A massless particle in a hollow Gaussian well in one dimension: local-energy bounds for a nonlocal operator

In the continuum in one dimension (ħ = c = 1), H = |p| + V(r), where |p| = √(−∇²), r = |x| and V = −60r²e^(−r²). Bound the lowest level E for even parity and odd parity. Gaps are relative to the binding energy.

Bounds are rounded outwards (lower ones down, upper ones up). Gaps come from the printed numbers.

Dividing out x turns the odd sector into the radial problem in D = 3 dimensions, and the even one has D = 1. The kernel of |p| is negative off the diagonal, so Barta's inequality survives: E ≥ inf L, with L = V + (|p|ψ)/ψ, for any positive ψ. Take ψ = z^h Q(z), with z = a²/(a² + r²), h = (D + 1)/2 and a polynomial Q. Since z^h is the Poisson kernel, |p| acts on it by a derivative in a, and further derivatives give |p|z^(h+j) = z^h Tⱼ(z)/a, with T₀ = 2hz − 1 and Tⱼ₊₁ = Tⱼ + [Tⱼ/2 − (1 − z)(hTⱼ + zTⱼ′)]/(h + j). For each number of terms, a is chosen anew and linear programs choose Q, which is rounded to integers, and interval arithmetic proves each infimum. The tables show L at a few radii, the Ritz upper bound from the same functions, and the gap between the two bounds.

For even parity, D = 1, and the recursion starts with T₀ = −1 + 2z, T₁ = −1/2 − 2z + 4z², T₂ = −3/8 − 3z/4 − 3z² + 6z³ and T₃ = −5/16 − z/2 − z² − 4z³ + 8z⁴.
- a = 2 and Q = 1 give L = V + (−1 + 2z)/2 ≥ −21.8, tightest at r ≈ 1.0. This ψ has ⟨|p|⟩ = 1/4 and ⟨V⟩ ≈ −10.033.
- a = 1 and Q = 23 − 22z give L = V + (−12 + 90z − 88z²)/Q ≥ −21.2, tightest at r ≈ 1.0.
- a = 1 and Q = 1 + 178z − 388z² + 213z³ give L = V + (−177 − 2712z + 26608z² − 50880z³ + 27264z⁴)/(16Q) ≥ −20.7, tightest at r ≈ 1.0.
- a = 1 and Q = 44 − 580z + 2738z² − 5505z³ + 4945z⁴ − 1641z⁵ give L ≥ −19.8, tightest at r ≈ 1.0.
- With three terms the search removed under 15% of the error, so no bound is listed.
terms | L(0.2) | L(0.6) | L(1.2) | L(2.5) | L(6) | lower | upper | gap | lower bound's time
1 | −1.8 | −14.7 | −20.2 | −0.8 | −0.4 | −21.8 | −9.78 | 64% | 7 ms
2 | −6.0 | −14.1 | −19.7 | −0.8 | −0.4 | −21.2 | −12.27 | 48% | 0.2 s
4 | −4.8 | −15.5 | −19.3 | −1.3 | −2.6 | −20.7 | −16.86 | 21% | 0.3 s
6 | −0.02 | −18.6 | −19.0 | −2.4 | 0.05 | −19.8 | −18.16 | 8.8% | 2.4 s
With up to eight terms Ritz reaches −18.53, which leaves a gap of 6.8% of the binding energy, itself about 18.7.

For odd parity, D = 3, and the recursion starts with T₀ = −1 + 4z, T₁ = −1/4 − 2z + 6z², T₂ = −1/8 − z/2 − 3z² + 8z³ and T₃ = −5/64 − z/4 − 3z²/4 − 4z³ + 10z⁴.
- a = 1.5 and Q = 1 give L = V + (−2 + 8z)/3 ≥ −21, tightest at r ≈ 1.0. This ψ has ⟨|p|⟩ = 1 and ⟨V⟩ ≈ −14.032.
- a = 0.8 and Q = 9 − 22z + 14z² give L = V + (−105 + 1460z − 3480z² + 2240z³)/(16Q) ≥ −20.5, tightest at r ≈ 1.0.
- a = 1 and Q = 62 − 736z + 3212z² − 6246z³ + 5557z⁴ − 1848z⁵ give L ≥ −19.31, tightest at r ≈ 1.1.
- With two or four terms the search removed under 15% of the error, so no bound is listed.
terms | L(0.2) | L(0.6) | L(1.2) | L(2.5) | L(6) | lower | upper | gap | lower bound's time
1 | −0.4 | −13.4 | −19.5 | −0.7 | −0.5 | −21 | −13.03 | 43% | 5 ms
3 | 2.5 | −15.9 | −19.1 | −0.7 | −0.6 | −20.5 | −15.68 | 26% | 0.2 s
6 | 0.93 | −19.11 | −18.79 | −0.35 | 0.01 | −19.31 | −18.200 | 6.0% | 2.6 s
With up to eight terms Ritz reaches −18.425, which leaves a gap of 4.8% of the binding energy, itself about 18.5.

These bounds don't separate even parity from odd parity.